Symmetry sectors of the t–J model on an open chain of four sites

The bonds ⟨ij⟩ are 1–2, 2–3, 3–4. N electrons, at most one to a site, hop with amplitude −t and interact by Σ J(Sᵢ·Sⱼ − nᵢnⱼ/4). Enclose the lowest eigenvalue E₀, and find its symmetry, for
  (a) N = 2; t = 1; J = 2
  (b) N = 2; t = 1; J = 2 on 2–3 and 6 elsewhere
  (c) N = 2; t = 1; J = 6 on 2–3 and 2 elsewhere

Bounds are rounded outwards (lower ones down, upper ones up), and the distance from E₀ to the levels of any other sector is rounded down.

(a) Label an empty site 0, and order the creation operators by site, ↑ before ↓. A symmetry relabels them, and reordering gives a sign. Take Sᶻ = 0, which every multiplet has. Split the 12 states by their signs under the site swap (1 4)(2 3) and ↑ ↔ ↓. In a sector, the amplitudes of a few configurations fix the rest, and each row below gives Hψ at one of them.

Sector (+ +), on ↑↓00, ↑0↓0: [[0, −1], [−1, 0]]. Each diagonal entry, less the sizes of the rest of its row, gives the start of a Gershgorin disc: −1, −1. So no level is below −1.

Sector (+ −), on ↑↓00, ↑0↓0, ↑00↓, 0↑↓0: [[−2, −1, 0, 0], [−1, 0, −1, −1], [0, −2, 0, 0], [0, −2, 0, −2]]. Its characteristic polynomial is x⁴ + 4x³ − x² − 14x − 8 = (x + 2)(x³ + 2x² − 5x − 4). At x = −3.18 − u, x³ + 2x² − 5x − 4 is −(u³ + 7.54u² + 12.6172u + 0.0326…), which has no zero for u ≥ 0, and at x = −3.17 it has the other sign, about 0.093. The factor x + 2 vanishes at −2. So the lowest root lies between −3.18 and −3.17.

Sector (− +), on ↑↓00, ↑0↓0, ↑00↓, 0↑↓0: [[0, −1, 0, 0], [−1, 0, −1, −1], [0, −2, 0, 0], [0, −2, 0, 0]]. Gershgorin's discs start at −1, −3, −2, −2. So no level is below −3.

Sector (− −), on ↑↓00, ↑0↓0: [[−2, −1], [−1, 0]]. Gershgorin's discs start at −3, −1. So no level is below −3.

So −3.18 ≤ E₀ ≤ −3.17, in sector (+ −). Every level of the other sectors is at least 0.17 higher. Under ↑ ↔ ↓, total spin S has the sign (−1)^(N/2 − S), and only S = 0 and 1 occur. The spin is 0.

(b) Split the 12 states by their signs under the site swap (1 4)(2 3) and ↑ ↔ ↓.

Sector (+ +), on ↑↓00, ↑0↓0: [[0, −1], [−1, 0]]. Gershgorin's discs start at −1, −1. So no level is below −1.

Sector (+ −), on ↑↓00, ↑0↓0, ↑00↓, 0↑↓0: [[−6, −1, 0, 0], [−1, 0, −1, −1], [0, −2, 0, 0], [0, −2, 0, −2]]. Its polynomial is x⁴ + 8x³ + 7x² − 30x − 24. At x = −6.19 − u, it is u⁴ + 16.76u³ + 88.3366u² + 145.78…u + 0.622…, and at x = −6.18 it is about −0.83. So the lowest root lies between −6.19 and −6.18.

Sector (− +), on ↑↓00, ↑0↓0, ↑00↓, 0↑↓0: [[0, −1, 0, 0], [−1, 0, −1, −1], [0, −2, 0, 0], [0, −2, 0, 0]]. Gershgorin's discs start at −1, −3, −2, −2. So no level is below −3.

Sector (− −), on ↑↓00, ↑0↓0: [[−6, −1], [−1, 0]]. Its polynomial is x² + 6x − 1. The lowest root is −3 − √10 ≈ −6.1623.

So −6.19 ≤ E₀ ≤ −6.18, in sector (+ −). Every level of the other sectors is at least 0.01 higher. The spin is 0.

(c) Split the 12 states by their signs under the site swap (1 4)(2 3) and ↑ ↔ ↓.

Sector (+ +), on ↑↓00, ↑0↓0: [[0, −1], [−1, 0]]. Gershgorin's discs start at −1, −1. So no level is below −1.

Sector (+ −), on ↑↓00, ↑0↓0, ↑00↓, 0↑↓0: [[−2, −1, 0, 0], [−1, 0, −1, −1], [0, −2, 0, 0], [0, −2, 0, −6]]. Its polynomial is x⁴ + 8x³ + 7x² − 26x − 24. At x = −6.35 − u, it is u⁴ + 17.4u³ + 96.535u² + 171.3515u + 0.878…, and at x = −6.34 it is about −0.83. So the lowest root lies between −6.35 and −6.34.

Sector (− +), on ↑↓00, ↑0↓0, ↑00↓, 0↑↓0: [[0, −1, 0, 0], [−1, 0, −1, −1], [0, −2, 0, 0], [0, −2, 0, 0]]. Gershgorin's discs start at −1, −3, −2, −2. So no level is below −3.

Sector (− −), on ↑↓00, ↑0↓0: [[−2, −1], [−1, 0]]. Gershgorin's discs start at −3, −1. So no level is below −3.

So −6.35 ≤ E₀ ≤ −6.34, in sector (+ −). Every level of the other sectors is at least 3.34 higher. The spin is 0.